Free energy of the spin-½ Ising ferromagnet in a tilted field on the fluorite net with two types of bond at T = 2

The infinite fluorite net has sites A, B and C in each cell (x,y,z). With a bare letter meaning cell 0, the bonds of type 1 are the translates of A–B, A–B(−1,0,0), A–B(0,−1,0) and A–B(0,0,−1); those of type 2 are the translates of B–C, B–C(−1,0,0), B–C(0,−1,0) and B–C(0,0,−1). Each site has Pauli matrices X, Y, Z, and H is the sum of −ZᵢZⱼ over bonds of type 1, −(1/2) ZᵢZⱼ over bonds of type 2 and −2 Xᵢ − Zᵢ over sites. Bound f = −T ln tr e^(−H/T) per site.

Bounds are rounded outwards (lower ones down, upper ones up). Gaps and their scale Δ come from the printed numbers, and Δ is rounded up.

Cover the lattice with copies of a tile of N sites. The product of their Gibbs states gives Nf ≤ −T ln tr e^(−H_tile/T) + ⟨cut bonds⟩ (Gibbs–Bogoliubov). For a lower bound, put bonds related by H's symmetries in one class, and divide each coupling in the tile by the share of its class that the tiles keep. H is then the mean of that tiling's symmetric images, and as f is concave in H, Nf is at least the scaled tile's free energy.

The tile 1 = A, 2 = B, 3 = C has these levels.
−7.212, −2.940, −2.346, −1.208, 1.489, 2.236, 3.356, 6.626
With them unrounded, the trace is e^(3.606) + e^(1.47) + e^(1.17) + e^(0.60) + e^(−0.74) + … ≈ 47.251, and the cut bonds add −1.1033, so f ≤ −2.9380. Scaling 1–2, 2–3 by 4 makes the trace e^(5.1691) + e^(2.656) + e^(1.64) + e^(0.50) + e^(−0.69) + … ≈ 197.56, so f ≥ −3.5241.

These are the bounds from the tiles found to keep the most squared coupling, with times that leave out that search.
N | bonds kept | f ≥ | f ≤ | time
3 | 2 of 8 | −3.5241 | −2.9380 | 0.01 s
6 | 6 of 16 | −3.4975 | −3.0874 | 0.02 s
9 | 11 of 24 | −3.4872 | −3.2095 | 0.3 s

Now order the sites by z, then y, then x, then letter. Give each a shield, a few earlier sites, and let h be its bonds to earlier sites plus its field. By strong subadditivity, f is at least the mean over sites of ⟨h⟩ − T[S(site and shield) − S(shield)]. Each term alone is at least −T ln λmax(R), where R is e^(−h/T) traced over the site.
A has the earlier neighbours B(−1,0,0), B(0,−1,0), B(0,0,−1), and R has eigenvalues 3.086 (×3), 4.356 (×4), 9.463. Its shield then grows by C(−1,0,0).
B has the earlier neighbours A, C(−1,0,0), C(0,−1,0), C(0,0,−1), and R has eigenvalues 3.160 (×7), 3.777 (×5), 5.159 (×3), 7.638.
C has the earlier neighbour B, and R has eigenvalues 3.160, 3.777. Its shield then grows by C(1,−1,0), C(0,1,−1), C(1,0,−1).
So −(2/3) ln(9.463 × 7.638 × 3.777) gives f ≥ −3.74. The Markov entropy decomposition instead minimizes that mean over density matrices that agree wherever their images under H's symmetries overlap, with shields grown to k sites. Its gap to the best tiling's f ≤ −3.2095 is given relative to Δ = 2.08, the most that the best lower bound lets f lie below −T ln 2.
k | unknown averages | f ≥ | gap/Δ | time
1 | 207 | −3.4632 | 12% | 0.8 s
2 | 226 | −3.4619 | 12% | 0.5 s
3 | 300 | −3.4619 | 12% | 0.7 s
4 | 790 | −3.4606 | 12% | 4 s

These are some uncertified averages in the density matrices that attain those bounds.
average | k = 1 | k = 2 | k = 4
⟨ZZ⟩ on A, B | 0.853 | 0.856 | 0.859
⟨ZZ⟩ on B, C | 0.730 | 0.728 | 0.729
⟨X⟩ on A | 0.387 | 0.386 | 0.386
⟨Z⟩ on A | 0.897 | 0.900 | 0.904
⟨X⟩ on B | 0.315 | 0.313 | 0.312
⟨Z⟩ on B | 0.931 | 0.935 | 0.939
⟨X⟩ on C | 0.537 | 0.538 | 0.538
⟨Z⟩ on C | 0.765 | 0.767 | 0.771
⟨ZZ⟩ on B(−1,0,0), B(0,−1,0) | 0.900 | 0.901 | 0.901

For comparison, the high-temperature series −T ln 2 − (10/3)T⁻¹ − 2T⁻² − (539/144)T⁻³ is no bound. It is set beside the bounds on f here.
T | k = 2 ≥ | tiles ≤ | series
8 | −6.118 | −5.945 | −6.000
4 | −3.939 | −3.660 | −3.789
2 | −3.462 | −3.209 | −4.021
1 | −3.435 | −3.263 | −9.770
1/2 | −3.435 | −3.269 | −44.958